Positive operators on three qubits: is AB + BA ≥ 0?

X, Y, Z are Pauli matrices, and a string is a product of them. Show that A and B are nonnegative, and decide whether AB + BA ≥ 0, as it would be for numbers.
  (a) A = 3 − 2X₃ + Z₂Z₃; B = 4 + 3X₁X₃ + 2X₂Z₃ − Z₂Z₃
  (b) A = 4 − 3X₃ + 2Z₂Z₃; B = 3 − 2X₁X₃ − X₂Z₃ − Z₂Z₃
  (c) A = 4 − 3X₃ − Z₂Z₃; B = 4 + 2X₁X₃ − 2X₂Z₃ − Z₂Z₃
  (d) A = 2 + X₃ − Z₂Z₃; B = 3 − 2X₁X₃ − X₂Z₃ + Z₂Z₃

Bounds are rounded outwards (lower ones down, upper ones up).

(a) A sum Σ aP of mutually anticommuting strings squares to Σ a², so it is at least −√(Σ a²). Splitting the terms into such groups,
  −2X₃ + Z₂Z₃ ≥ −√(4 + 1) = −√5
and A ≥ 3 − √5 ≥ 0.76. Likewise
  3X₁X₃ + 2X₂Z₃ − Z₂Z₃ ≥ −√(9 + 4 + 1) = −√14
and B ≥ 4 − √14 ≥ 0.25. If A and B commuted, that would settle it. But AB − BA = 8iX₂Y₃ − 4iZ₂Y₃ + 6iX₁Z₂Y₃ + 4iY₂.

Anticommuting pairs drop out of the symmetric product: AB + BA = 22 − 12X₁ − 16X₃ + 2Z₂Z₃ + 18X₁X₃ + 12X₂Z₃. The question is whether M = AB + BA = 22 + 2H is nonnegative, where H = −6X₁ − 8X₃ + Z₂Z₃ + 9X₁X₃ + 6X₂Z₃.

Take the state (unnormalized, with Z = 1 on ↑):
  4|↑↑↑⟩ − 4|↑↓↑⟩ + 3|↓↑↑⟩ − |↓↑↓⟩ − 4|↓↓↑⟩ on sites 1, 2 and 3, with ⟨X₁⟩ = 28/29, ⟨X₃⟩ = −3/29, ⟨X₁X₃⟩ = ⟨Z₂Z₃⟩ = −4/29, ⟨X₂Z₃⟩ = −28/29
This gives ⟨H⟩ = −6·(28/29) − 8·(−3/29) − 4/29 + 9·(−4/29) + 6·(−28/29) = −352/29 ≤ −12.1379. Then ⟨M⟩ = 22 + 2·(−352/29) = −66/29 ≤ −2.2758, so the inequality is false. M's least eigenvalue (uncertified) is about −2.329.

(b) Grouping the terms,
  −3X₃ + 2Z₂Z₃ ≥ −√(9 + 4) = −√13
and A ≥ 4 − √13 ≥ 0.39. Likewise
  −2X₁X₃ − X₂Z₃ − Z₂Z₃ ≥ −√(4 + 1 + 1) = −√6
and B ≥ 3 − √6 ≥ 0.55. But AB − BA = −6iX₂Y₃ − 6iZ₂Y₃ − 8iX₁Z₂Y₃ − 4iY₂.

Now AB + BA = 20 + 12X₁ − 18X₃ + 4Z₂Z₃ − 16X₁X₃ − 8X₂Z₃. The question is whether M = AB + BA = 20 + 2H is nonnegative, where H = 6X₁ − 9X₃ + 2Z₂Z₃ − 8X₁X₃ − 4X₂Z₃.

Take these blocks side by side:
  |↑⟩ + |↓⟩ on site 1, with ⟨X₁⟩ = 1
  2|↑⟩ + 3|↓⟩ on site 2, with ⟨X₂⟩ = 12/13, ⟨Z₂⟩ = −5/13
  4|↑⟩ + 3|↓⟩ on site 3, with ⟨X₃⟩ = 24/25, ⟨Z₃⟩ = 7/25
A term's mean is the product of its parts' means in the blocks. This gives ⟨H⟩ = 6 − 9·(24/25) + 2·(−5/13)·(7/25) − 8·(24/25) − 4·(12/13)·(7/25) = −752/65 ≤ −11.5692. Then ⟨M⟩ = 20 + 2·(−752/65) = −204/65 ≤ −3.1384, so the inequality is false. M's least eigenvalue is about −3.157.

(c) Grouping the terms,
  −3X₃ − Z₂Z₃ ≥ −√(9 + 1) = −√10
and A ≥ 4 − √10 ≥ 0.83. Likewise
  2X₁X₃ − 2X₂Z₃ − Z₂Z₃ ≥ −√(4 + 4 + 1) = −3
and B ≥ 1. But AB − BA = −12iX₂Y₃ − 6iZ₂Y₃ − 4iX₁Z₂Y₃ + 4iY₂.

Now AB + BA = 34 − 12X₁ − 24X₃ − 16Z₂Z₃ + 16X₁X₃ − 16X₂Z₃. The question is whether M = AB + BA = 34 + 4H is nonnegative, where H = −3X₁ − 6X₃ − 4Z₂Z₃ + 4X₁X₃ − 4X₂Z₃.

Take these blocks side by side:
  |↑⟩ + |↓⟩ on site 1, with ⟨X₁⟩ = 1
  5|↑↑⟩ + |↑↓⟩ + 2|↓↑⟩ on sites 2 and 3, with ⟨X₃⟩ = 1/3, ⟨X₂Z₃⟩ = ⟨Z₂Z₃⟩ = 2/3
This gives ⟨H⟩ = −3 − 6·(1/3) − 4·(2/3) + 4·(1/3) − 4·(2/3) = −9. Then ⟨M⟩ = 34 + 4·(−9) = −2, so the inequality is false. M's least eigenvalue is about −2.000.

(d) Grouping the terms,
  X₃ − Z₂Z₃ ≥ −√(1 + 1) = −√2
and A ≥ 2 − √2 ≥ 0.58. Likewise
  −2X₁X₃ − X₂Z₃ + Z₂Z₃ ≥ −√(4 + 1 + 1) = −√6
and B ≥ 3 − √6 ≥ 0.55. But AB − BA = 2iX₂Y₃ − 2iZ₂Y₃ + 4iX₁Z₂Y₃ + 2iY₂.

Now AB + BA = 10 − 4X₁ + 6X₃ − 2Z₂Z₃ − 8X₁X₃ − 4X₂Z₃. The question is whether M = AB + BA = 10 + 2H is nonnegative, where H = −2X₁ + 3X₃ − Z₂Z₃ − 4X₁X₃ − 2X₂Z₃.

Take these blocks side by side:
  3|↑↑⟩ − 4|↑↓⟩ − 3|↓↑⟩ + 4|↓↓⟩ on sites 1 and 3, with ⟨X₁⟩ = −1, ⟨X₃⟩ = −24/25, ⟨Z₃⟩ = −7/25, ⟨X₁X₃⟩ = 24/25
  2|↑⟩ − 3|↓⟩ on site 2, with ⟨X₂⟩ = −12/13, ⟨Z₂⟩ = −5/13
This gives ⟨H⟩ = −2·(−1) + 3·(−24/25) − (−5/13)·(−7/25) − 4·(24/25) − 2·(−12/13)·(−7/25) = −1737/325 ≤ −5.3446. Then ⟨M⟩ = 10 + 2·(−1737/325) = −224/325 ≤ −0.6892, so the inequality is false. M's least eigenvalue is about −0.697.